Which operators carry a lower bound: 5 electrons in 4 orbitals of CH₃S···H···H with H1 1.73 Å from S and 0.89 Å from H7

The reacting complex CH₃S···H···H, with H1 1.73 Å from S and 0.89 Å from H7, in a straight line. We keep 5 electrons in 4 localized ROHF/cc-pVDZ orbitals of the doublet, and freeze the other 22. Filled in the mean field: 1 = s(S), 2 = σ(H1–H7). Half filled: 3 = p(S) − s(H7). Empty: 4 = σ*(H1–H7).

Let a_p and b_p remove an up and a down electron from orbital p, and E_pq = a_p†a_q + b_p†b_q. Then H = Σ h_pq E_pq + ½ Σ (pq|rs) (E_pq E_rs − δ_qr E_ps) is defined by these rounded integrals, with h_pq = h_qp and (pq|rs) = (qp|rs) = (rs|pq). Any others are set to zero. That can drop small repulsion integrals, apart from their mean field, which we add to h. With that and the rounding, this H is only a model of the active space. Energies are in millihartree.
h11 = −2221, h22 = −1992, h33 = −1744, h44 = −1315, h12 = −116, h13 = −105, h14 = 61, h23 = −110, h24 = −159, h34 = 36
(11|11) = 553, (11|22) = 266, (11|33) = 428, (11|44) = 283, (22|22) = 576, (22|33) = 326, (22|44) = 566, (33|33) = 412, (33|44) = 336, (44|44) = 593
(12|12) = 12, (13|13) = 83, (14|14) = 16, (23|23) = 65, (24|24) = 139, (34|34) = 57
(11|12) = 13, (11|13) = −13, (11|14) = −38, (11|23) = 77, (11|24) = 24, (11|34) = −76, (22|12) = 5, (22|13) = 64, (22|14) = 9, (22|23) = −68, (22|24) = 59, (22|34) = 67, (33|12) = 12, (33|13) = 5, (33|14) = −16, (33|23) = 47, (33|24) = 16, (33|34) = −42, (44|12) = 7, (44|13) = 61, (44|14) = 9, (44|23) = −59, (44|24) = 60, (44|34) = 68
(12|13) = 24, (12|14) = −9, (12|23) = 16, (12|24) = 18, (12|34) = −8, (13|14) = −21, (13|23) = −2, (13|24) = 14, (13|34) = 15, (14|23) = −16, (14|24) = −6, (14|34) = 16, (23|24) = 37, (23|34) = −52, (24|34) = −30

E₀ is the lowest energy of this finite-basis H for 5 electrons with total spin 1/2. ⟨H⟩ is linear in the moments γ_pq = ⟨E_pq⟩ and Γ(pq|rs) = ⟨E_pq E_rs⟩ − δ_qr γ_ps, the spin-free one- and two-electron reduced density matrices (RDMs). As H is real, we can take the state to be real, with γ_pq = γ_qp and Γ(pq|rs) = Γ(rs|pq) = Γ(qp|sr). Minimizing ⟨H⟩ over all values of the moments that meet a chosen set of necessary conditions is a semidefinite program, and gives a lower bound (the variational 2-RDM method, or bootstrap).

Our operators are the excitations E_pq, the triplet excitations M_pq = √6 b_p†a_q, the singlet pairs S_pq = b_q a_p + b_p a_q, the triplet pairs T_pq = √6 a_q a_p, the hole pairs S† and T†, and c_p = √2 a_p and c†. The square roots only clear fractions. Averaging a state over all directions of its spin leaves γ and Γ unchanged, so we always do so, for trial states too. Then γ and Γ determine the averages of our operators' products. Normal ordering gives
⟨E_pq†E_rs⟩ = δ_pr γ_qs + Γ(qp|rs)
⟨M_pq†M_rs⟩ = 3δ_pr γ_qs − Γ(qp|rs) − 2Γ(qs|rp)
⟨S_pq†S_rs⟩ = Γ(pr|qs) + Γ(ps|qr)
⟨T_pq†T_rs⟩ = Γ(pr|qs) − Γ(ps|qr)
For holes, add 2δ_pq w_rs + 2δ_rs w_pq − δ_ps w_rq − δ_rq w_ps to each Γ(pq|rs), where w = δ − γ.

The N-representability conditions that we impose are:
- Sum rules, two for the number of electrons and one for the total spin: R = Σ γ_pp − 5, R_pq = Σ_r Γ(pq|rr) − 4γ_pq and V = Σ Γ(pq|qp) + 4 are zero.
- Box bounds: 0 ≤ γ_pp ≤ 2, 0 ≤ Γ(pp|qq) ≤ 4, and any other γ is within ±1 and Γ within ±2.
- ⟨A†A⟩ ≥ 0 for each single operator A above.
- The square O†O has ⟨O†O⟩ ≥ 0 for every real combination O of the operators in a chosen basis, so that their moment matrix ⟨A†B⟩ is positive semidefinite. It has a block for each type of operator, and the constant 1 counts as type E. Complete blocks give the P (S, T), Q (S†, T†) and G (E, M) conditions.

This H is small enough to diagonalize, so we do that first. To make a trial state, we take the main kets of the exact lowest state, and optimize and round their amplitudes. This trial state, which we don't normalize, gives an upper bound. In its kets, pq creates the singlet pair a_p†b_q† + a_q†b_p†, pp creates a_p†b_p†, and a lone p creates a_p†.
ψ = 200|11 22 3⟩ − 20|11 44 3⟩ − 17|11 34 2⟩ − 8|11 24 3⟩ + 7|11 33 4⟩ − 6|11 33 2⟩ − 5|11 44 2⟩ − 4|14 33 2⟩ + 3|11 22 4⟩ − 2|12 44 3⟩ − 2|13 22 4⟩ − 2|22 33 4⟩ + 2|22 34 1⟩ − |22 44 3⟩
Its energy is U ≈ −6665.387, and its correlation energy, counted from its first ket, is 24. The orbitals hold 2.00, 1.97, 1.00 and 0.03 electrons. By the gap we mean U minus the lower bound, and by a gain or loss a rise or fall of the lower bound. We also use E₀ to judge our progress and decide when to stop.

We start with all 73 operators in the basis. The bound is then −6667.143, and the gap is 1.756. Adding the T1 and T2 conditions as well, ⟨O†O + OO†⟩ ≥ 0 for every cubic O, would leave 0.193. The question is which of our operators the bound needs, if we let the gap grow to a limit of about 8.4. Choices are made before rounding, and ties or very near ties are broken arbitrarily. Gains, losses and computed bounds follow from the rounded gaps, so a very small gain or loss shows as zero. Moments, matrix entries, weights and other diagnostics are each rounded from unrounded values, so they can disagree in the last digits, or show as zero when small. Numbers are computed in floating point unless they are called proved. Proved bounds are rounded outwards, and the windows between them come from the printed numbers, as do percentages. By the minimizer we mean the optimal moments, taken near their analytic centre if they aren't unique.

Leaving aside the smallest blocks:
block | operators | gap without it | gap with no other block
E | 17 | 6.70 | 34.5
M | 16 | 3.79 | 111.9
S | 10 | 2.389 | 1821
S† | 10 | 10.10 | 1578
T | 6 | 1.756 | 6158
T† | 6 | 1.883 | 5990

The dual solution is a certificate: it writes ⟨H⟩ as the bound plus nonnegative terms, such as weighted squares. A term's slack is its value in ψ, so the slacks add up to the gap and show where the bound, or ψ, falls short. In a tight certificate, an operator's square can therefore have a large weight only if the operator nearly annihilates ψ. A certificate's split into squares isn't unique, so squares that we quote in different places can come from different splits.

These are some of the certificate's main squares:
weight | operator | slack
262 | S13† + 0.23 S12† − 0.15 S14† − 0.12 S11† + … | 0.08
149 | M24 − 0.21 M13 + 0.16 M11 − 0.12 M12 + … | 0.32
138 | E24 + 0.47 E13 − 0.44 E12 + 0.46 + … | 0.22
132 | S14† − 0.62 S23† + 0.4 S24† + 0.11 S22† + … | 0.10
89 | E34 + 0.9 E22 + 0.84 E44 − 1.49 + … | 0.32
18 | E14 + 0.99 E12 − 0.55 E44 + 0.62 + … | 0.11
Since S13† puts an electron into the nearly full s(S), it nearly annihilates ψ, and its square averages to only 0.0010 there.
Since M24 takes an electron from the nearly empty σ*(H1–H7), it nearly annihilates ψ, and its square averages to only 0.087 there.
The sum E22 + E44 counts the electrons in σ(H1–H7) and σ*(H1–H7) together, and that number fluctuates much less than its parts: its variance is 0.0039 in ψ, against 0.056 for E22 alone.

Losses from leaving out sum rules instead: the R_pp → 0.138; the other R_pq → 0.000; the spin rules → 1.004; all but R → 1.58.

We first remove the whole of blocks T, c and c†, which leaves a gap of 1.756. We then try removing each operator in turn, and drop E11, S12, T12† and T34†, which add little. That leaves a gap of 1.780. From here we remove one operator at a time. Removing an operator is like adding an infinite ε to its diagonal entry in the moment matrix. As ε grows, the bound falls at the rate Z, the operator's diagonal entry in the certificate's Gram matrix. But Z shrinks as other operators take over, at first over the range r = −Z/(dZ/dε). So Zr is a rough guide to the loss. It is usually too low, and far too low if the others can't take over fully. One extra solve gives Z and r for every operator, from the interior-point solver's Hessian on the central path at a barrier weight of gap/200. The first time, we try every removal by solving again. After that we try the four with the least Zr, five at random, and those that lost least when last tried. We take the one that loses least, and the tables show it with a random sample of the others that we tried.

Next we remove these, with the gap after each: S11 → 1.793; S13 → 1.809; S23 → 1.819; S14 → 1.832; E33 → 1.856.

With 50 operators left, the gap is 1.856. We try 11 removals, and show 6.
operator | Z | r | Zr | loss
E23 | 68 | 0.011 | 0.75 | 1.15
M21 | 0.38 | 0.051 | 0.019 | 0.031
M22 | 3.8 | 0.013 | 0.049 | 0.078
M24 | 135 | 0.035 | 4.7 | 1.77
S12† | 27 | 0.0015 | 0.041 | 0.128
T24† | 1.7 | 0.016 | 0.027 | 0.050
We remove M21, which moves an electron from s(S) to σ(H1–H7) and flips its spin.

With 49 operators left, the gap is 1.887. We try 10 removals, and show 9.
operator | Z | r | Zr | loss
E22 | 115 | 0.0072 | 0.83 | 1.33
M11 | 3.6 | 0.0067 | 0.024 | 0.049
M12 | 6.6 | 0.0038 | 0.025 | 0.042
M23 | 0.93 | 0.031 | 0.029 | 0.042
M41 | 0.017 | 3.9 | 0.066 | 0.125
S14† | 110 | 0.0033 | 0.36 | 0.326
T14† | 10 | 0.0030 | 0.030 | 0.047
T23† | 1.3 | 0.024 | 0.031 | 0.038
T24† | 1.6 | 0.015 | 0.024 | 0.038
We remove T23†, which puts a triplet pair into σ(H1–H7) and p(S) − s(H7).
The new minimizer has this moment matrix. For A = T13† and B = T23†,
⟨A†A⟩ = 6 − 3γ11 − 3γ33 + Γ(11|33) − Γ(13|31) = 0.00032
⟨A†B⟩ = −3γ12 + Γ(12|33) − Γ(13|32) = −0.0070, ⟨B†B⟩ = 6 − 3γ22 − 3γ33 + Γ(22|33) − Γ(23|32) = 0.046
So O = A + 0.2B has ⟨O†O⟩ = −0.00064, against 0.00039 in ψ.

Next we remove M23, which leaves a gap of 1.955.

With 47 operators left, the gap is 1.955. We try 8 removals.
operator | Z | r | Zr | loss
E32 | 1.9 | 0.56 | 1.1 | 2.28
M11 | 4.2 | 0.0071 | 0.030 | 0.064
M12 | 8.3 | 0.0041 | 0.034 | 0.058
M22 | 2.5 | 0.015 | 0.038 | 0.054
M33 | 1.0 | 1.6 | 1.6 | 1.68
M43 | 0.13 | 2.2 | 0.29 | 0.570
S22† | 13 | 0.0063 | 0.082 | 2.03
T14† | 9.4 | 0.0038 | 0.036 | 0.058
We remove M22, which flips the spin in σ(H1–H7).
The new minimizer has Γ(13|22) = −0.015 (−0.003 in ψ; coefficient 128 in ⟨H⟩, counting every term with this moment) and γ23 = 0.0389 (0.0378 in ψ; coefficient −220 in ⟨H⟩). For A = M12, B = M13, C = M22 and D = M44,
⟨A†A⟩ = 3γ22 − 2Γ(11|22) − Γ(12|21) = 0.00392
⟨A†B⟩ = 3γ23 − 2Γ(11|23) − Γ(12|31) = 0.00101, ⟨B†B⟩ = 3γ33 − 2Γ(11|33) − Γ(13|31) = 0.00546
⟨A†C⟩ = −3Γ(12|22) = −0.00787, ⟨B†C⟩ = −2Γ(12|23) − Γ(13|22) = 0.00136, ⟨C†C⟩ = 3γ22 − 3Γ(22|22) = 0.0286
⟨A†D⟩ = −Γ(12|44) − 2Γ(14|42) = 0.00053, ⟨B†D⟩ = −Γ(13|44) − 2Γ(14|43) = −0.00560, ⟨C†D⟩ = −Γ(22|44) − 2Γ(24|42) = 0.0072, ⟨D†D⟩ = 3γ44 − 3Γ(44|44) = 0.0165
So O = A − 0.7B + 0.4C − 0.4D has ⟨O†O⟩ = −0.00052, against 0.0060 in ψ.

With 46 operators left, the gap is 2.009. We try 8 removals, and show 6.
operator | Z | r | Zr | loss
E22 | 122 | 0.0088 | 1.1 | 1.75
E42 | 2.7 | 0.41 | 1.1 | 2.57
M12 | 3.4 | 0.0059 | 0.020 | 0.048
M33 | 0.93 | 1.6 | 1.5 | 1.67
S13† | 231 | 0.0062 | 1.4 | 1.21
T24† | 1.9 | 0.022 | 0.042 | 0.085
We remove M12, which moves an electron from σ(H1–H7) to s(S) and flips its spin.

Next we remove these, with the gap after each: M11 → 2.073; T14† → 2.136.

With 43 operators left, the gap is 2.136. We try 9 removals, and show 8.
operator | Z | r | Zr | loss
E21 | 5.9 | 0.028 | 0.17 | 0.281
E22 | 119 | 0.010 | 1.2 | 2.53
M34 | 1.7 | 0.031 | 0.053 | 0.102
S22 | 0.081 | 0.82 | 0.066 | 0.115
S14† | 117 | 0.0068 | 0.80 | 1.27
S23† | 63 | 0.0091 | 0.57 | 0.807
T13† | 76 | 0.0015 | 0.11 | 0.065
T24† | 1.7 | 0.023 | 0.039 | 0.065
We remove T13†, which puts a triplet pair into s(S) and p(S) − s(H7).
The new minimizer has Γ(12|34) = 0.0036 (0.0017 in ψ; coefficient −16 in ⟨H⟩) and Γ(14|32) = −0.0022 (−0.0005 in ψ; coefficient −32 in ⟨H⟩). For A = T13† and B = T24†,
⟨A†A⟩ = 6 − 3γ11 − 3γ33 + Γ(11|33) − Γ(13|31) = 0
⟨A†B⟩ = Γ(12|34) − Γ(14|32) = 0.0058, ⟨B†B⟩ = 6 − 3γ22 − 3γ44 + Γ(22|44) − Γ(24|42) = 0.018
So O = A − 0.3B has ⟨O†O⟩ = −0.0019, against 0.0019 in ψ.

Next we remove these, with the gap after each: T24† → 2.201; S24 → 2.297; S34 → 2.352; M34 → 2.472.

With 38 operators left, the gap is 2.472. We try 12 removals, and show 6.
operator | Z | r | Zr | loss
1 | 394 | 0.0025 | 1.0 | 6.80
E12 | 53 | 0.0049 | 0.26 | 0.283
E21 | 5.5 | 0.033 | 0.18 | 0.384
M41 | 0.019 | 3.9 | 0.074 | 0.136
S11† | 137 | 0.017 | 2.3 | 8.26
S34† | 2.3 | 0.63 | 1.4 | 2.42
We remove M41, which moves an electron from s(S) to σ*(H1–H7) and flips its spin.
The new minimizer has Γ(44|44) = 0.032 (0.021 in ψ) and γ34 = 0.0265 (0.0252 in ψ; coefficient 72 in ⟨H⟩). For A = M13, B = M14, C = M44 and D = M41,
⟨A†A⟩ = 3γ33 − 2Γ(11|33) − Γ(13|31) = 0.0049
⟨A†B⟩ = 3γ34 − 2Γ(11|34) − Γ(13|41) = 0.00037, ⟨B†B⟩ = 3γ44 − 2Γ(11|44) − Γ(14|41) = 0.0043
⟨A†C⟩ = −Γ(13|44) − 2Γ(14|43) = −0.0058, ⟨B†C⟩ = −3Γ(14|44) = 0.0017, ⟨C†C⟩ = 3γ44 − 3Γ(44|44) = 0.0111
⟨A†D⟩ = −3Γ(13|14) = −0.054, ⟨B†D⟩ = −3Γ(14|14) = 0.119, ⟨C†D⟩ = 3γ14 − 3Γ(14|44) = −0.011, ⟨D†D⟩ = 3γ11 − 2Γ(11|44) − Γ(14|41) = 5.89
So O = A − B + 0.6C + 0.03D has ⟨O†O⟩ = −0.0020, against 0.013 in ψ.

With 37 operators left, the gap is 2.608. We try 10 removals, and show 6.
operator | Z | r | Zr | loss
E12 | 52 | 0.0039 | 0.20 | 0.255
E41 | 0.22 | 1.5 | 0.33 | 0.54
M31 | 0.053 | 2.0 | 0.11 | 0.195
M44 | 12 | 0.039 | 0.47 | 0.51
S22 | 0.11 | 0.95 | 0.10 | 0.171
S12† | 33 | 0.0029 | 0.10 | 0.71
We remove S22, which takes a singlet pair from σ(H1–H7).
The new minimizer has Γ(34|34) = −0.017 (0.001 in ψ; coefficient 57 in ⟨H⟩), Γ(22|22) = 1.95, Γ(23|23) = 0.00, Γ(24|24) = −0.224, Γ(33|33) = 0.009 and Γ(44|44) = 0.032. For O = S44 + 0.9 S33 + 0.1 S22,
⟨O†O⟩ = 2Γ(44|44) + 1.62Γ(33|33) + 0.02Γ(22|22) + 3.6Γ(34|34) + 0.4Γ(24|24) + 0.36Γ(23|23) = 0.064 + 0.015 + 0.039 − 0.061 − 0.090 + 0.000 = −0.033, against 0.019 in ψ.

With 36 operators left, the gap is 2.779. We try 11 removals, and show 8.
operator | Z | r | Zr | loss
E32 | 2.4 | 0.79 | 1.9 | 3.78
E44 | 93 | 0.012 | 1.1 | 35.9
M14 | 70 | 0.0089 | 0.62 | 0.84
M31 | 0.056 | 2.0 | 0.11 | 0.199
M43 | 0.17 | 2.3 | 0.39 | 0.77
S12† | 35 | 0.0026 | 0.091 | 0.75
S22† | 13 | 0.0090 | 0.12 | 3.01
S23† | 61 | 0.011 | 0.67 | 0.90
We remove M31, which moves an electron from s(S) to p(S) − s(H7) and flips its spin. That makes S34† matter more: its loss rises from 2.43 to 3.54.
The new minimizer has Γ(11|44) = 0.0704 (0.0672 in ψ) and Γ(13|14) = 0.024 (0.010 in ψ; coefficient −42 in ⟨H⟩). For A = M14, B = M24, C = M31 and D = M32,
⟨A†A⟩ = 3γ44 − 2Γ(11|44) − Γ(14|41) = 0.00333
⟨A†B⟩ = −2Γ(12|44) − Γ(14|42) = −0.0145, ⟨B†B⟩ = 3γ44 − 2Γ(22|44) − Γ(24|42) = 0.100
⟨A†C⟩ = −3Γ(13|14) = −0.073, ⟨B†C⟩ = −Γ(13|24) − 2Γ(14|23) = −0.040, ⟨C†C⟩ = 3γ11 − 2Γ(11|33) − Γ(13|31) = 2.99
⟨A†D⟩ = −2Γ(13|24) − Γ(14|23) = 0.020, ⟨B†D⟩ = −3Γ(23|24) = 0.09, ⟨C†D⟩ = 3γ12 − 2Γ(12|33) − Γ(13|32) = 0.01, ⟨D†D⟩ = 3γ22 − 2Γ(22|33) − Γ(23|32) = 2.93
So O = A + 0.2B + 0.03C − 0.01D has ⟨O†O⟩ = −0.0011, against 0.0016 in ψ.

Next we remove E12, which leaves a gap of 3.22.

With 34 operators left, the gap is 3.22. We try 13 removals, and show 9.
operator | Z | r | Zr | loss
E14 | 38 | 0.0023 | 0.087 | 0.81
E21 | 6.7 | 0.038 | 0.25 | 0.59
E31 | 0.31 | 0.90 | 0.28 | 0.46
E41 | 0.28 | 1.5 | 0.42 | 0.66
M13 | 43 | 0.010 | 0.43 | 0.72
M14 | 42 | 0.0060 | 0.25 | 0.95
S44 | 3.4 | 0.10 | 0.34 | 0.55
S14† | 122 | 0.0056 | 0.68 | 8.16
S34† | 2.7 | 1.9 | 5.1 | 4.94
We remove E31, which moves an electron from s(S) to p(S) − s(H7).
The new minimizer has Γ(13|24) = −0.07 (−0.02 in ψ; coefficient 28 in ⟨H⟩) and Γ(24|24) = −0.224 (−0.195 in ψ; coefficient 139 in ⟨H⟩). For A = E24, B = E34, C = E31 and D = E42,
⟨A†A⟩ = γ44 + Γ(24|42) = 0.0276
⟨A†B⟩ = Γ(24|43) = −0.0072, ⟨B†B⟩ = γ44 + Γ(34|43) = 0.020
⟨A†C⟩ = Γ(13|24) = −0.072, ⟨B†C⟩ = γ14 + Γ(13|34) = −0.042, ⟨C†C⟩ = γ11 + Γ(13|31) = 0.99
⟨A†D⟩ = Γ(24|24) = −0.224, ⟨B†D⟩ = Γ(24|34) = 0.022, ⟨C†D⟩ = Γ(13|42) = 0.01, ⟨D†D⟩ = γ22 + Γ(24|42) = 1.95
So O = A + 0.3B + 0.1C + 0.1D has ⟨O†O⟩ = −0.0057, against 0.0068 in ψ.

With 33 operators left, the gap is 3.68. We try 15 removals, and show 8.
operator | Z | r | Zr | loss
1 | 555 | 0.0058 | 3.2 | 14.09
E14 | 41 | 0.0041 | 0.17 | 1.22
E21 | 7.4 | 0.044 | 0.33 | 0.87
E41 | 0.39 | 1.6 | 0.62 | 1.05
M13 | 43 | 0.018 | 0.77 | 1.02
M33 | 0.52 | 2.2 | 1.1 | 1.64
M44 | 12 | 0.055 | 0.66 | 0.97
S33 | 7.3 | 0.057 | 0.42 | 0.63
We remove S33, which takes a singlet pair from p(S) − s(H7).
The new minimizer has Γ(34|34) = −0.071 (0.00 in ψ; coefficient 57 in ⟨H⟩), Γ(33|33) = 0.01 and Γ(44|44) = 0.02. For O = S33 + 0.9 S44,
⟨O†O⟩ = 2Γ(33|33) + 1.62Γ(44|44) + 3.6Γ(34|34) = 0.02 + 0.03 − 0.26 = −0.21, against 0.051 in ψ.

Next we remove these, with the gap after each: S44 → 4.31; M44 → 4.97.

With 30 operators left, the gap is 4.97. We try 10 removals, and show 6.
operator | Z | r | Zr | loss
E41 | 0.56 | 1.5 | 0.84 | 1.33
M13 | 17 | 0.011 | 0.19 | 0.34
M43 | 0.11 | 2.1 | 0.23 | 0.48
S11† | 148 | 0.020 | 3.0 | 195.8
S12† | 79 | 0.0028 | 0.22 | 101.0
S24† | 86 | 0.010 | 0.86 | 1.48
We remove M13, which moves an electron from p(S) − s(H7) to s(S) and flips its spin.
The new minimizer has Γ(24|24) = −0.24 (−0.20 in ψ; coefficient 139 in ⟨H⟩) and Γ(12|43) = −0.006 (0.002 in ψ; coefficient −16 in ⟨H⟩). For A = M24, B = M13, C = M42 and D = M33,
⟨A†A⟩ = 3γ44 − 2Γ(22|44) − Γ(24|42) = 0.1049
⟨A†B⟩ = −2Γ(12|43) − Γ(13|42) = 0.00299, ⟨B†B⟩ = 3γ33 − 2Γ(11|33) − Γ(13|31) = 0.0082
⟨A†C⟩ = −3Γ(24|24) = 0.7080, ⟨B†C⟩ = −Γ(13|24) − 2Γ(14|23) = −0.0503, ⟨C†C⟩ = 3γ22 − 2Γ(22|44) − Γ(24|42) = 5.88
⟨A†D⟩ = −2Γ(23|34) − Γ(24|33) = −0.234, ⟨B†D⟩ = −3Γ(13|33) = −0.017, ⟨C†D⟩ = −2Γ(23|34) − Γ(24|33) = −0.23, ⟨D†D⟩ = 3γ33 − 3Γ(33|33) = 2.98
So O = A − 0.9B − 0.13C + 0.06D has ⟨O†O⟩ = −0.0022, against 0.016 in ψ.

With 29 operators left, the gap is 5.31. We try 9 removals, and show 8.
operator | Z | r | Zr | loss
E21 | 6.4 | 0.051 | 0.33 | 0.77
E23 | 116 | 0.11 | 13 | 74.3
E24 | 226 | 0.032 | 7.2 | 29.3
M32 | 0.15 | 2.2 | 0.33 | 0.60
M42 | 1.2 | 2.8 | 3.4 | 2.20
M43 | 0.063 | 2.2 | 0.14 | 0.28
S12† | 79 | 0.0037 | 0.29 | 100.9
S14† | 40 | 0.0086 | 0.34 | 14.48
We remove M43, which moves an electron from p(S) − s(H7) to σ*(H1–H7) and flips its spin.
The new minimizer has Γ(24|24) = −0.24 (−0.20 in ψ; coefficient 139 in ⟨H⟩). For A = M24, B = M42, C = M33 and D = M43,
⟨A†A⟩ = 3γ44 − 2Γ(22|44) − Γ(24|42) = 0.1022
⟨A†B⟩ = −3Γ(24|24) = 0.713, ⟨B†B⟩ = 3γ22 − 2Γ(22|44) − Γ(24|42) = 5.88
⟨A†C⟩ = −2Γ(23|34) − Γ(24|33) = −0.226, ⟨B†C⟩ = −2Γ(23|34) − Γ(24|33) = −0.23, ⟨C†C⟩ = 3γ33 − 3Γ(33|33) = 2.99
⟨A†D⟩ = −3Γ(24|34) = −0.133, ⟨B†D⟩ = 3γ23 − 2Γ(23|44) − Γ(24|43) = 0.05, ⟨C†D⟩ = −3Γ(33|34) = 0.01, ⟨D†D⟩ = 3γ33 − 2Γ(33|44) − Γ(34|43) = 2.95
So O = A − 0.12B + 0.07C + 0.05D has ⟨O†O⟩ = −0.0038, against 0.012 in ψ.

Next we remove these, with the gap after each: M32 → 6.09; M33 → 6.57.

With 26 operators left, the gap is 6.57. We try 7 removals.
operator | Z | r | Zr | loss
E21 | 7.9 | 0.040 | 0.32 | 0.73
E41 | 0.52 | 1.6 | 0.83 | 1.34
E44 | 169 | 0.028 | 4.7 | 222.1
M14 | 16 | 0.024 | 0.38 | 0.77
S12† | 106 | 0.0046 | 0.49 | 100.9
S13† | 151 | 0.0080 | 1.2 | 178.4
S14† | 37 | 0.0075 | 0.28 | 13.73
We remove E21, which moves an electron from s(S) to σ(H1–H7).

Every removal that we try now would take the gap past our limit, so we stop. A check of all the removals shows that the cheapest, of E41, would raise it to 8.81. We end with these 25 operators, for which the bound is −6672.69 and the gap is 7.30:
Complete blocks: S†
Block E: all but E11, E12, E21, E31 and E33
Block M: M14, M24, M42

Losses don't add. Two operators that can stand in for each other lose more together than the sum, and two that need each other lose less. We try a random 40 of the 234 pairs that share an orbital or a block. These are the three that lose most relative to the sum, the two that lose least, and three more at random:
A | B | without A | without B | without both
E13 | E24 | 112.0 | 114.3 | 198.8
E13 | S33† | 112.0 | 199.5 | 590
E14 | E22 | 19.38 | 20.08 | 88.0
E22 | S24† | 20.08 | 142.2 | 425
E23 | E44 | 77.5 | 232.0 | 306
E24 | E43 | 114.3 | 13.01 | 134.6
E32 | E43 | 8.85 | 13.01 | 146.5
S12† | S34† | 303 | 73.8 | 340

For comparison, a greedy search upwards from an empty basis picks these, with the gap after each: S22†, S23†, S34† and S44† → 4890; S24† → 4360; S33† → 3822; S11† → 3384; S13† → 2684; S14† → 2097; S12† → 1578; T12†, T13† and T14† → 813; T23†, T24† and T34† → 131.8; S33 and S34 → 40.0; S24 → 29.51; S44 → 25.77; S22 and S23 → 14.11; S14 → 10.86; E32 and E34 → 9.05.

The sum-of-squares certificate for the conditions that we chose, rounded to rational numbers and verified in exact arithmetic, proves E₀ ≥ −6672.69. These are some of its main squares:
weight | operator | slack
272 | E24 + 0.14 E23 + 0.13 E42 − 0.17 + … | 0.7
205 | E44 + 0.97 E22 − 0.56 E23 − 1.93 + … | 0.7
143 | E34 − 0.42 E23 − 0.11 E32 − 0.12 + … | 1.8
113 | S23† − 0.28 S13† − 0.15 S34† − 0.06 S14† + … | 0.9
60 | S22† + 0.24 S33† + 0.2 S14† + 0.14 S24† + … | 0.3
45 | M24 + 0.87 M14 − 0.11 M42 | 1.1
To see why E24 and E42 go together, note that E24|11 44 3⟩ = E42|11 22 3⟩. These kets have amplitudes −20 and 200 in ψ, so they cancel in E24 + 0.1 E42. Its square averages to 0.0024 in ψ, against 0.022 for E24 alone.

With the trial state, we have proved −6672.69 ≤ E₀ ≤ −6665.38, a window of 7.31, or 30% of ψ's correlation energy. Our earlier diagonalization gave E₀ ≈ −6665.57, so the lower bound is off by 7.12 and the upper by 0.19.